Moment bounds for two spin-1 ions joined by a ligand at 135°

The cluster has six orbitals and eight electrons, with model parameters in eV:
- ions A and B: orbitals d₁ and d₂ at ε = −6.4; U = 5, J = 0.8
- ligand L: orbitals x and y at ε = −6; U = 3, J = 0.6
Each atom has Σ εᵢnᵢ + U Σ nᵢ↑nᵢ↓, plus Kanamori's (U − 5J/2)nᵢnⱼ − 2J Sᵢ·Sⱼ + J(c†ᵢ↑c†ᵢ↓cⱼ↓cⱼ↑ + h.c.) for each pair of its orbitals. The hopping −t Σσ (c†ᵢσ cⱼσ + h.c.) has t = 0.55 for A(d₁)–L(x); t = −0.55 for B(d₁)–L(x); t = 0.23 for A(d₁)–L(y) and B(d₁)–L(y).

E(S) is this finite model's lowest energy with total spin S, measured from −32.4 eV, the rounded minimum without hopping. Do high-degree operators on single atoms or bilinears between atoms give the better lower bound?

Bounds are rounded outwards (lower ones down, upper ones up). Gaps and percentages come from the printed numbers, and those marked ≤ are rounded up.

Writing n(s) for n electrons with spin s, the interacting atoms have these lowest energies at and near their fillings:
- A and B: 1(1/2) at −6.4; 2(0) at −8.6; 2(1) at −10.2; 3(1/2) at −8.2
- L: 2(0) at −9.6; 2(1) at −10.8; 3(1/2) at −12; 4(0) at −12

Without hopping, a lowest state has 2(1) on A, 4(0) on L and 2(1) on B, at −10.2 − 12 − 10.2. With it, numerical eigenvectors give E(0) ≤ −0.32995, E(1) ≤ −0.32539 and E(2) ≤ −0.31606. For certified lower bounds we minimize ⟨H⟩ over symmetric moments that make ⟨X†Y⟩ positive semidefinite for X and Y in one list for the whole cluster, in a state annihilated by Σnᵢ − 8, by the total Sᶻ − S and S⁺, and by operators that lead to an impossible sector. The list always has 1, c, c† and the bilinears within each atom.

One route adds the bilinears between atoms, which gives the D, Q and G conditions. The other makes each interacting atom's density matrix positive, and adds the spin-½ parts of its cubic operators c†cc and quintic ones c†c†ccc, with adjoints, in which just one orbital, a hopping one, appears an odd number of times. For example, with A's orbitals numbered in order, the commutator of c₁↑ with that atom's energy is −6.4c₁↑ + 5n₁↓c₁↑ + 2.6n₂↑c₁↑ + 3.4n₂↓c₁↑ − 0.8S⁻₂c₁↓ + 0.8c†₁↓c₂↓c₂↑. Spin dressing adds Sᶻc↑ + S⁻c↓, with an ion's spin and another atom's hopping electron.

constraints | moments for each S | seconds | E(0) ≥ | E(1) ≥ | E(2) ≥ | gap/|E(0)|
atomic density matrices | 87, 173, 173 | 0.3 | −0.546 | −0.473 | −0.3185 | 65%
those + cubic | 207, 413, 413 | 1.7 | −0.3483 | −0.3439 | −0.31607 | 5.6%
those + cubic + quintic | 487, 973, 973 | 7.4 | −0.3461 | −0.3418 | −0.31607 | 4.9%
DQG | 153, 354, 354 | 0.8 | −0.3312 | −0.32546 | −0.31607 | 0.38%
DQG + atomic density matrices | 163, 371, 371 | 1.6 | −0.3312 | −0.32546 | −0.31607 | 0.38%
both routes | 523, 1091, 1091 | 11 | −0.33037 | −0.32544 | −0.31607 | 0.13%
both + spin dressing | 636, 1343, 1343 | 20 | −0.33008 | −0.32544 | −0.31607 | 0.039%

For the singlet, which hopping takes down to −0.330 eV, the atomic route leaves 13 times the gap that DQG does. The trial states put the triplet 4.56 meV above the singlet, and the table proves at least 4.51 meV. These are some uncertified optimal moments for S = 0, each rounded on its own, where a hop is Σσ (c†c + h.c.).

mean of | first row | with cubic | DQG | last row | trial state, symmetrized
electrons in A(d₁) | 1.000 | 1.028 | 1.069 | 1.069 | 1.069
electrons in A(d₂) | 1.112 | 1.052 | 1.000 | 1.000 | 1.000
electrons in L(x) | 1.781 | 1.863 | 1.879 | 1.880 | 1.880
electrons in L(y) | 1.994 | 1.976 | 1.983 | 1.982 | 1.982
electrons in B(d₁) | 1.000 | 1.028 | 1.069 | 1.069 | 1.069
electrons in B(d₂) | 1.112 | 1.052 | 1.000 | 1.000 | 1.000
spin squared on A | 1.860 | 1.895 | 1.911 | 1.912 | 1.913
spin squared on B | 1.859 | 1.895 | 1.911 | 1.912 | 1.913
hop A(d₁)–L(x) | 0.883 | 0.529 | 0.494 | 0.489 | 0.489
hop A(d₁)–L(y) | 0.050 | 0.211 | 0.171 | 0.174 | 0.174
hop L(x)–B(d₁) | −0.883 | −0.529 | −0.494 | −0.489 | −0.489
hop L(y)–B(d₁) | 0.050 | 0.211 | 0.171 | 0.174 | 0.174
spin product of A and B | −1.776 | −1.835 | −1.861 | −1.862 | −1.863

Scaling every hopping changes the comparison as follows, leaving out S = 2 (within 1 meV throughout).

S | factor | E(S) ≤ | with cubic | gap | DQG | gap
0 | 0.25 | −0.022092 | −0.022192 | 0.45% | −0.022100 | ≤0.04%
0 | 0.5 | −0.087013 | −0.0885 | 1.7% | −0.087108 | 0.11%
0 | 2 | −1.1440 | −1.265 | 11% | −1.1552 | 0.98%
0 | 4 | −3.4822 | −3.911 | 12% | −3.5361 | 1.5%
1 | 0.25 | −0.022067 | −0.02217 | 0.47% | −0.022069 | ≤0.01%
1 | 0.5 | −0.086642 | −0.0882 | 1.8% | −0.086645 | ≤0.01%
1 | 2 | −1.10957 | −1.232 | 11% | −1.11055 | 0.088%
1 | 4 | −3.3891 | −3.786 | 12% | −3.3988 | 0.29%